Sturmian bounds for He₈H₈²³⁺ as an octagonal antiprism

Nuclei 1–8 (charge 1) are at height z = 0.25, 0.65 from the z axis, at azimuths 0°, 45°, …, 315°; nuclei 9–16 (charge 2) are at height z = −0.25, 0.65 from the z axis, at azimuths 22.5°, 67.5°, …, 337.5°. They are held fixed. An electron in ℝ³, at distances r₁, …, r₁₆ from them, has H = −½Δ − 1/r₁ − … − 1/r₈ − 2/r₉ − … − 2/r₁₆ in atomic units. We enclose its ground energy E.

Bounds are rounded outwards (lower ones down, upper ones up), and the ratios Mv/v up for E's lower bound and down for its upper one. Gaps and percentages of −E come from the printed bounds.

The point group C₈v makes the sites within {1–8} and {9–16} equivalent. The table gives the distances Rᵢⱼ, the potential of the other charges Zⱼ, and ⟨H⟩ (rounded up) in each nucleus's own 1s orbital. Distances, overlaps and matrices are shown rounded, but used unrounded.
site | to 1–8 | to 9–16 | Σ Zⱼ/Rᵢⱼ | 1s energy
1 | 0.497 (×2), 0.919 (×2), 1.20 (×2), 1.3 | 0.561 (×2), 0.878 (×2), 1.19 (×2), 1.37 (×2) | 26.6 | −17.5
9 | 0.561 (×2), 0.878 (×2), 1.19 (×2), 1.37 (×2) | 0.497 (×2), 0.919 (×2), 1.20 (×2), 1.3 | 26.2 | −24.5
Site 9 gives E ≤ −24.5, and merging all 24 units of charge gives E ≥ −288.

In the inner product of −½Δ + k²/2, k/rᵢ = Σₙ Pᵢₙ/n, where Pᵢₙ projects on the n² Sturmians of shell n about site i (hydrogen orbitals, all with exponent k). So H ≥ −k²/2 exactly when K = Σ ZᵢPᵢₙ/n is at most k (Birman–Schwinger). Past shell N, replacing 1/n by 1/(N+1) raises K and gives a lower bound on E, while replacing it by 0 gives an upper bound. As Σₙ Pᵢₙ = 1, either leaves a finite matrix.

For N = 1, K ≤ 12 + ½Σ ZᵢPᵢ₁, and that sum's nonzero eigenvalues are those of Mᵢⱼ = S(Rᵢⱼ)Zⱼ, with the overlap S(R) = (1+kR)e^(−kR). For a positive v, the top one lies between the least and greatest (Mv)ᵢ/vᵢ (Collatz–Wielandt). At k = 13.2, S(0.497) = 0.011, S(0.561) = 0.0051 and the rest are under 0.0005. Here are M, with its columns summed over equivalent sites, and a v:
M | 1–8 | 9–16 | v | Mv/v
1 | 1.021 | 0.021 | 1 | 1.043
9 | 0.011 | 2.043 | 1 | 2.054
So K ≤ 12 + 2.054/2 ≤ 13.2, and E ≥ −87.12.
For the upper bound, K ≥ Σ ZᵢPᵢ₁. At k = 4.4, S(0.497) = 0.357, S(0.561) = 0.294, S(0.878) = 0.102, S(0.919) = 0.088, S(1.19) = 0.033, S(1.20) = 0.032, S(1.3) = 0.022 and S(1.37) = 0.017. Here are M, with its columns summed over equivalent sites, and a v:
M | 1–8 | 9–16 | v | Mv/v
1 | 1.977 | 1.785 | 1 | 5.546
9 | 0.892 | 3.954 | 2 | 4.400
So K reaches 4.400 ≥ 4.4, and E ≤ −9.68.

More shells, with k tuned, give these bounds in interval arithmetic. Only functions invariant under C₈v are needed, as the ground state is positive.
N | functions | tail 24/(N+1) | lower | upper | gap/(−E) | time
1 | 2 | 12 | −84.9 | −9.9 | 242% | 40 ms
2 | 8 | 8 | −45.6 | −16.5 | 94% | 40 ms
3 | 20 | 6 | −34.8 | −22.3 | 40% | 40 ms
4 | 40 | 24/5 | −32.0 | −27.0 | 16% | 40 ms
6 | 112 | 24/7 | −31.07 | −30.56 | 1.6% | 60 ms
8 | 240 | 8/3 | −31.01 | −30.90 | 0.36% | 0.1 s
12 | 728 | 24/13 | −30.984 | −30.959 | 0.081% | 1.0 s
16 | 1632 | 24/17 | −30.979 | −30.967 | 0.039% | 5.8 s
17 | 1938 | 4/3 | −30.9782 | −30.9688 | 0.030% | 8.8 s
From N = 8 to 17 the gap falls like N^−3.3. The upper bound passes site 9's −24.5 by N = 4. An uncertified Ritz calculation in 588 Gaussians gives −30.9717.

A cut only misprices the weight beyond it. Here, uncertified, are the N = 17 trial state's weights ⟨Pᵢₙ⟩ in percent, the Gaussians' ⟨1/rᵢ⟩ = −∂E/∂Zᵢ, and the same derivative of the N = 2 lower bound.
site | n=1 | 2 | 3 | 4 | 5 | 6 | n>6 | ⟨1/rᵢ⟩ | at N=2
1 | 2.6 | 11.7 | 24.1 | 26.4 | 19.3 | 10.7 | 5.2 | 1.31 | 2.91
9 | 6.9 | 17.0 | 24.2 | 23.3 | 16.8 | 8.4 | 3.4 | 1.53 | 3.66
So ⟨−½Δ⟩ ≈ −30.97 + 8×1.31 + 16×1.53 ≈ 4.0. Cutting only some sites from 12 shells to 2 drops the lower bound from −30.99 to −37.48 for {9–16} (21% of −E) and −34.34 for {1–8} (11%).

Changing the charge of {9–16}, at N = 12:
charge | E
0.5 | [−13.8531, −13.8494]
1 | [−19.2117, −19.2064]
1.5 | [−24.955, −24.943]
2 | [−30.984, −30.959]
2.5 | [−37.234, −37.186]
3 | [−43.666, −43.579]
E is concave in it, with slope −8⟨1/r₉⟩. So the chords from 2 to 1.5 and 2.5 prove 1.5 ≤ ⟨1/r₉⟩ ≤ 1.57.